Bottom of the lowest band, from local energies, in a rhombohedral lattice with space group R3

A particle in the infinite continuum has H = −∇² + V, where

V = −0.2 C₁ − 0.1 C₂ + 0.2 C₃
C₁ = cos(x + z) + cos(y − z) + cos(x − y − z)
C₂ = sin(x − 2z) − sin(y + 2z) − sin(x − y + 2z)
C₃ = sin(2x − y) − sin(x − 2y) − sin(x + y)

The coordinates are the phases bᵢ·r of the conventional cell's reciprocal basis, so ∇² = ∂x² + ∂x∂y + ∂y² + 0.25∂z², with energies in units of ħ²b₁²/2m. Reciprocal vectors G = (h, j, l) have integer entries with j + l − h divisible by 3, and |G|² = h² + hj + j² + 0.25l². Bound the least energy E₀, which is measured from V's mean.

Bounds are rounded outwards (lower ones down, upper ones up). Percentages come from the printed numbers.

Term by term V ≥ −(0.2×3 + 0.1×3 + 0.2×3) = −1.5, and subdividing the cell proves V ≥ v = −0.78. To improve on E₀ ≥ −0.78, write H = (∇ + ∇S)†·(∇ + ∇S) + ε, with S real and periodic. Here ε = V + ∇²S − |∇S|² is the local energy of exp(−S). The first term is nonnegative and annihilates exp(−S), so min ε ≤ E₀ ≤ max ε (Barta).

Build S from C₁, C₂ and C₃. Each symmetrized wave C below has −∇²C = tC, so its coefficient in ∇Cᵢ·∇Cⱼ is that in CᵢCⱼ times (tᵢ + tⱼ − t)/2.

wave | t | size at most
C₁ | 1.25 | 3
C₂ | 2 | 3
C₃ | 3 | 3
C₄ = sin(x + z) − sin(y − z) − sin(x − y − z) | 1.25 | 3
C₅ = cos(x − 2z) + cos(y + 2z) + cos(x − y + 2z) | 2 | 3
C₆ = sin 3z | 2.25 | 1
C₇ = cos(2x − y) + cos(x − 2y) + cos(x + y) | 3 | 3
C₈ = sin(2x − z) − sin(2y + z) − sin(2x − 2y + z) | 4.25 | 3
C₉ = cos(2x + 2z) + cos(2y − 2z) + cos(2x − 2y − 2z) | 5 | 3
C₁₀ = cos(x + 4z) + cos(y − 4z) + cos(x − y − 4z) | 5 | 3
C₁₁ = sin(2x − y + 3z) − sin(x − 2y − 3z) − sin(x + y − 3z) | 5.25 | 3
C₁₂ = sin(2x − y − 3z) − sin(x − 2y + 3z) − sin(x + y + 3z) | 5.25 | 3
C₁₃ = sin(3x − y + z) − sin(2x − 3y − z) − sin(x + 2y − z) | 7.25 | 3
C₁₄ = sin(3x − 2y − z) − sin(2x + y + z) − sin(x − 3y + z) | 7.25 | 3
C₁₅ = cos(3x − y − 2z) + cos(2x − 3y + 2z) + cos(x + 2y + 2z) | 8 | 3
C₁₆ = cos(3x − 2y + 2z) + cos(2x + y − 2z) + cos(x − 3y − 2z) | 8 | 3
C₁₇ = cos(2x − 4z) + cos(2y + 4z) + cos(2x − 2y + 4z) | 8 | 3
C₁₈ = cos 3x + cos 3y + cos(3x − 3y) | 9 | 3
C₁₉ = cos(4x − 2y) + cos(2x − 4y) + cos(2x + 2y) | 12 | 3

C₁² = 3/2 + C₅ + C₇ + (1/2) C₉, so |∇C₁|² = 15/8 + (1/4) C₅ − (1/4) C₇ − (5/8) C₉
C₁C₂ = −C₄ − (3/2) C₆ + (1/2) C₈ − (1/2) C₁₁ + (1/2) C₁₂, so ∇C₁·∇C₂ = −C₄ − (3/4) C₆ − (1/4) C₈ + (1/2) C₁₁ − (1/2) C₁₂
C₁C₃ = (1/2) C₁₃ + (1/2) C₁₄, so ∇C₁·∇C₃ = −(3/4) C₁₃ − (3/4) C₁₄
C₂² = 3/2 + C₇ − C₁₀ − (1/2) C₁₇, so |∇C₂|² = 3 + (1/2) C₇ + (1/2) C₁₀ + C₁₇
C₂C₃ = −(1/2) C₁₅ + (1/2) C₁₆, so ∇C₂·∇C₃ = (3/4) C₁₅ − (3/4) C₁₆
C₃² = 3/2 − C₇ + C₁₈ − (1/2) C₁₉, so |∇C₃|² = 9/2 − (3/2) C₇ − (3/2) C₁₈ + (3/2) C₁₉

For S = s₁C₁ + s₂C₂ + s₃C₃, ε has mean −1.875 s₁² − 3 s₂² − 4.5 s₃², and its terms include C₁ times −0.2 − 1.25 s₁, C₂ times −0.1 − 2 s₂ and C₃ times 0.2 − 3 s₃.

The coefficients −0.16, −0.05 and 1/15 would make ∇²S cancel V. Tuned for a term-by-term estimate, S = −0.16 C₁ − 0.05 C₂ + 0.066 C₃ gives
ε = −0.075102 + 0.002 C₃ + 0.016 C₄ − 0.0064 C₅ + 0.012 C₆ + 0.011684 C₇ + 0.004 C₈ + 0.016 C₉ − 0.00125 C₁₀ − 0.008 C₁₁ + 0.008 C₁₂ − 0.01584 C₁₃ − 0.01584 C₁₄ + 0.00495 C₁₅ − 0.00495 C₁₆ − 0.0025 C₁₇ + 0.006534 C₁₈ − 0.006534 C₁₉.
The waves add up to at most 0.40345 in size, so E₀ ≥ −0.4786.

Tuned for the true minimum, S = −0.12 C₁ − 0.049 C₂ + 0.057 C₃ gives
ε = −0.0488235 − 0.05 C₁ − 0.002 C₂ + 0.029 C₃ + 0.01176 C₄ − 0.0036 C₅ + 0.00882 C₆ + 0.007273 C₇ + 0.00294 C₈ + 0.009 C₉ − 0.0012005 C₁₀ − 0.00588 C₁₁ + 0.00588 C₁₂ − 0.01026 C₁₃ − 0.01026 C₁₄ + 0.0041895 C₁₅ − 0.0041895 C₁₆ − 0.002401 C₁₇ + 0.0048735 C₁₈ − 0.0048735 C₁₉.
At (0, 0, 0), ε ≈ −0.1716, and subdivision proves −0.1806 ≤ ε ≤ 0.143 everywhere.

Since min ε is concave in S, it can be maximized numerically, and then proved by subdivision. The listed waves join S in order of their terms' sizes in the last ε above. The shortfall is measured from the upper end of −0.07454 ≤ E₀ ≤ −0.07453, which Ritz's method and a Schur complement give in 513 fully symmetric functions (the ground state is positive, so it has that symmetry).

waves in S | rounded coefficients of C₁, C₂, C₃ | E₀ ≥ | relative shortfall | time
C₁, C₂ and C₃ | −0.12, −0.049, 0.056 | −0.1806 | 142% | 0.1 s
+ C₄, C₁₃ | −0.13, −0.045, 0.058 | −0.1532 | 106% | 0.3 s
+ C₇, C₉, C₁₄ | −0.15, −0.043, 0.061 | −0.1306 | 75% | 0.3 s
+ C₁₁, C₁₂, C₁₅, C₁₈, C₁₉ | −0.15, −0.048, 0.064 | −0.1044 | 40% | 2.0 s
+ C₅, C₆, C₈, C₁₀, C₁₆, C₁₇ | −0.15, −0.049, 0.065 | −0.0863 | 16% | 0.8 s
+ 19 more from the previous row's ε | −0.16, −0.050, 0.065 | −0.0826 | 11% | 1.2 s

The dual of the first row minimizes the energy over densities subject only to the uncertainty relation ⟨−∇²⟩ ≥ (25/64) ⟨C₁⟩²/⟨15/8 + (1/4) C₅ − (1/4) C₇ − (5/8) C₉⟩ and those for other mixtures of C₁, C₂ and C₃. These means are uncertified:

mean of | relaxed density | ground state
C₁ | 0.92 | 0.47
C₂ | 0.55 | 0.16
C₃ | −0.32 | −0.19
−∇² | 0.12 | 0.073

Second-order perturbation theory gives −0.2²×(3/2)/1.25 − 0.1²×(3/2)/2 − 0.2²×(3/2)/3 ≈ −0.07550, which is provably too low, by about 1.3% of |E₀|.